How much charge puts FeH²⁶⁺'s 4fφ level at −200/9?

An electron in ℝ³ has H = −½Δ − λ(26/r_A + 1/r_B) in atomic units, with A and B fixed 0.3 apart. 4fφ is the lowest level with axial angular momentum 3. We enclose the coupling λ at which its energy is −200/9.

Bounds are rounded outwards (lower ones down, upper ones up), and the denominator ⟨P·WP⟩ is rounded down. Gaps come from the printed bounds.

Put ξ = (r_A+r_B)/0.3, η = (r_B−r_A)/0.3 and ψ = (x+iy)³e^(−ξ)P(ξ,η), with AB along z. Times 2r_Ar_B, the equation becomes LP = λWP, with W = 8.1ξ + 7.5η ≥ 0.6 and
LP = −(ξ²−1)(P_ξξ − 2P_ξ) − 8ξ(P_ξ − P) − (1−η²)(P_ηη − P) + 8ηP_η.
L is symmetric for the weight [(ξ²−1)(1−η²)]³e^(−2ξ), under which ξ and η are independent, with ⟨ξ⟩ = 591/154, ⟨ξ²⟩ = 1259/77, ⟨η²⟩ = 1/9, ⟨η⁴⟩ = 1/33, ⟨η⁶⟩ = 5/429, ⟨η⁸⟩ = 7/1287 and ⟨η¹⁰⟩ = 7/2431.

λ is the lowest eigenvalue of this problem, and Temple's bound needs a floor ρ under the second. The values of 1/λ are the eigenvalues of the attraction relative to −½Δ + 200/9. For one charge Z they are (3/20)Z times 1/4 (once), 1/5, 1/6, …, from hydrogen's levels at m = 3. By Weyl's inequality, the sum's second is at most A's second plus B's first. So 1/λ₂ ≤ (39/10)(1/5) + (3/20)(1/4), and ρ = 400/327 will do. Adding the two top ones already gives λ ≥ 80/81.

L acts as
L(1) = 1 + 8ξ − η²,
L(η) = 9η + 8ξη − η³,
L(η²) = −2 + 19η² + 8ξη² − η⁴,
L(η³) = −6η + 31η³ + 8ξη³ − η⁵,
so P = 16 + 15η + 7η² + 2η³ has LP = 2 + 128ξ + 123η + 120ξη + 117η² + 56ξη² + 47η³ + 16ξη³ − 7η⁴ − 2η⁵ and WP = 129.6ξ + 120η + 121.5ξη + 112.5η² + 56.7ξη² + 52.5η³ + 16.2ξη³ + 15η⁴.
Then ⟨P·LP⟩/⟨P·WP⟩ ≈ 9990.976/10077.42, the mean, is between 0.99142 and 0.99143, so λ ≤ 0.99143. The residual f = LP − 0.99WP is
2 − 0.304ξ + 4.2η − 0.285ξη + 5.625η² − 0.133ξη² − 4.975η³ − 0.038ξη³ − 21.85η⁴ − 2η⁵.
Averaged over η, f² is about 5.448 − 1.401ξ + 0.1116ξ², and its exact coefficients give ⟨f²⟩ ≤ 1.90. The variance is at most ⟨f²/W⟩/⟨P·WP⟩, and W ≥ 0.6 puts that under 1.90/(0.6×10077.42) ≤ 0.000315. Temple's bound, mean − variance/(ρ − mean), is λ ≥ 0.99142 − 0.000315/(400/327 − 0.99143) ≥ 0.9900.

Goerisch's device recovers what W ≥ 0.6 wastes: for any polynomial w, ⟨f²/W⟩ ≤ 2⟨fw⟩ − ⟨Ww²⟩ + ⟨(f−Ww)²⟩/0.6. From 3.17 at w = 0, the best w of degrees (0,1) in ξ and η gives 2.37 (λ ≥ 0.99040), (1,2) gives 0.888 (λ ≥ 0.99103), (1,4) gives 0.212 (λ ≥ 0.99132), (2,6) gives 0.102 (λ ≥ 0.99137) and (4,8) gives 0.0739 (λ ≥ 0.99138).

At w = 0, dropping any term but the 16 from 16 + 15η + 7η² + 2η³ leaves only λ ≤ 1.02 without 15η, [0.711, 0.994] without 7η² and [0.978, 0.992] without 2η³.

Lehmann's method maximizes Temple's bound over all P of given degrees in ξ and η, still with ρ = 400/327. The small w has the same degrees as P, and the large w, which the gap refers to, one more in ξ and two more in η. Each row raises whichever degree turns out to help more.
degrees | λ ≥ (small w) | λ ≥ (large w) | λ ≤ | gap/λ | time
(0,0) | none | 0.940 | 1.017 | 7.8% | 2 ms
(0,1) | 0.8997 | 0.9866 | 0.9931 | 0.66% | 3 ms
(0,2) | 0.98479 | 0.99103 | 0.99148 | 0.045% | 4 ms
(0,3) | 0.990909 | 0.991354 | 0.991419 | 0.0066% | 6 ms
(1,3) | 0.991318 | 0.991396 | 0.991414 | 0.0018% | 20 ms
(2,3) | 0.9913563 | 0.9914043 | 0.9914130 | 0.00088% | 40 ms
(2,4) | 0.9914019 | 0.9914095 | 0.9914120 | 0.00025% | 0.1 s
(3,4) | 0.99140855 | 0.99141120 | 0.99141195 | 7.6×10⁻⁵% | 0.1 s
(4,4) | 0.99141009 | 0.99141164 | 0.99141194 | 3.0×10⁻⁵% | 0.2 s

By scaling, charges 26 and 1 at the distance 0.3λ have the energy (−200/9)/λ². By the virial theorem, distance times energy falls as they part, so FeH²⁶⁺ at 0.3 has 4fφ below (−200/9)/0.991412 ≤ −22.41.